20 + 1 unequal charges on the sphere S³ with the long-range repulsion −r

21 classical particles lie on the unit sphere in ℝ⁴: 20 of kind A with charge q = 1 and 1 of kind B with charge q = 4. A pair at chord distance r has the energy qq′ times −r. Enclose the lowest total energy E₀.

Bounds are rounded outwards (lower ones down, upper ones up). Unless stated otherwise, gaps come from the printed bounds.

With t = x·y = 1 − r²/2, two unit charges have f(t) = −(2 − 2t)^(1/2). The zonal polynomials of S³ are P₁ = t, P₂ = (4t² − 1)/3, P₃ = 2t³ − t, P₄ = (16t⁴ − 12t² + 1)/5, … By the addition theorem, Σ_ij z_i z_j P_k(t_ij) ≥ 0 for any weights z.

First take z = q. Then any h = Σ c_k P_k ≤ f with c₁, c₂, … ≥ 0 gives E₀ ≥ [576c₀ − 36h(1)]/2, as Σq = 24 and Σq² = 36. That is the Delsarte–Yudin problem for M = 16 equal particles. If their low multipoles vanished, a particle's partners would have Σ t^j = M⟨t^j⟩ − 1, with the uniform average ⟨t^j⟩, that is −1, 3, −1, 1, −1, … The best h of degree m touches f at the nodes t of their Gauss or Radau rule, with weights w, and proves 18 Σ w f. The table uses the unrounded t and w.
m | t (w) | f(t) | lower bound
1 | −1/15 (15) | −1.461 | −394.37
2 | −1 (2.75), 1/7 (12.25) | −2.000, −1.309 | −387.71
3 | −0.584 (6.33), 0.311 (8.67) | −1.780, −1.174 | −385.984
4 | −1 (0.5), −1/2 (6.4), 1/3 (8.1) | −2.000, −1.732, −1.155 | −385.888

A single h touches f at the same t for all pairs, whatever their charges. Instead give pairs of the kinds a and b their own h_ab = c_ab + Σ G_k[a, b] P_k ≤ f. If the matrices G_k are positive semidefinite, each multipole term T_k = ½ Σ_ij q_i q_j G_k[a_i, a_j] P_k(t_ij) is nonnegative, and E is a constant plus Σ_pairs qq′(f − h_ab) + Σ T_k. A certificate of degree 4, checked in interval arithmetic, is
h_AA = −1.36318 + 0.7605 P₁ + 0.165 P₂ + 0.0565 P₃ + 0.0151 P₄
h_AB = −1.37744 + 0.7172 P₁ + 0.1066 P₂ + 0.0086 P₃ − 0.0064 P₄
The lone B has no pair of its own, and G_k[B, B] = 0.6765, 0.0689, 0.0014, 0.0028. The G_k pass an exact positivity test, with determinants 0.00010, 4.9×10⁻⁶, 5.1×10⁻⁶, 1.3×10⁻⁶. The constant is qq′c_ab for each pair, less ½q² Σ_k G_k[a, a] for each particle:
E₀ ≥ 190 × (−1.36318) + 80 × (−1.37744) − 10 × 0.9971 − 8 × 0.7496 = −385.1672.

Semidefinite programs give the best certificates. The middle columns are the dual optimum's nearest shell with at least 0.05 partners, as t (partners), and are uncertified.
degree | A around A | A around B | lower bound | seconds
1 | −0.017 (19) | −0.185 (20) | −394.09 | 0.07
2 | 0.217 (15.38) | −0.067 (17.35) | −387.38 | 0.09
4 | 0.474 (8.67) | 0.033 (14.12) | −385.160 | 0.2
5 | 0.499 (7.82) | 0.042 (13.82) | −385.0988 | 0.2
6 | 0.499 (7.82) | 0.042 (13.82) | −385.0988 | 0.2
10 | 0.502 (7.68) | 0.042 (13.81) | −385.0959 | 0.3
18 | 0.502 (7.68) | 0.042 (13.81) | −385.0959 | 0.6

The best of 800 numerical descents has its nearest pairs in these ranges (up to four in a row).
pairs | t (partners) | energy of all such pairs
A around A | 0.65 to 0.46 (6.2), 0.33 to 0.3 (2), 0.07 (0.2), −0.05 to −0.09 (1.7) | −262.9140
A around B | 0.1 to 0.01 (14), −0.69 to −0.73 (6) | −122.1430
So −385.0959 ≤ E₀ ≤ −385.0570. Relative to the correlation energy (the 18.36 saved over random positions), the gap is 4.5% with a single h of degree 4, and with matrices 49% at degree 1, 13% at 2, 0.56% at 4, 0.23% at 5, 0.23% at 6, 0.21% at 10 and 0.21% at 18.

From unrounded values, the last gap comes from f − h on AA pairs (52%), T₅ (19%), T₉ (11%), T₄ (8%) and other terms, each no larger (10% in all). In the degree-18 certificate, the top eigenvectors of G₁, G₂, …, times the charges, weight a B 3.77, 2.55, 0.54, −1.44 times as much as an A, against the charge ratio 4.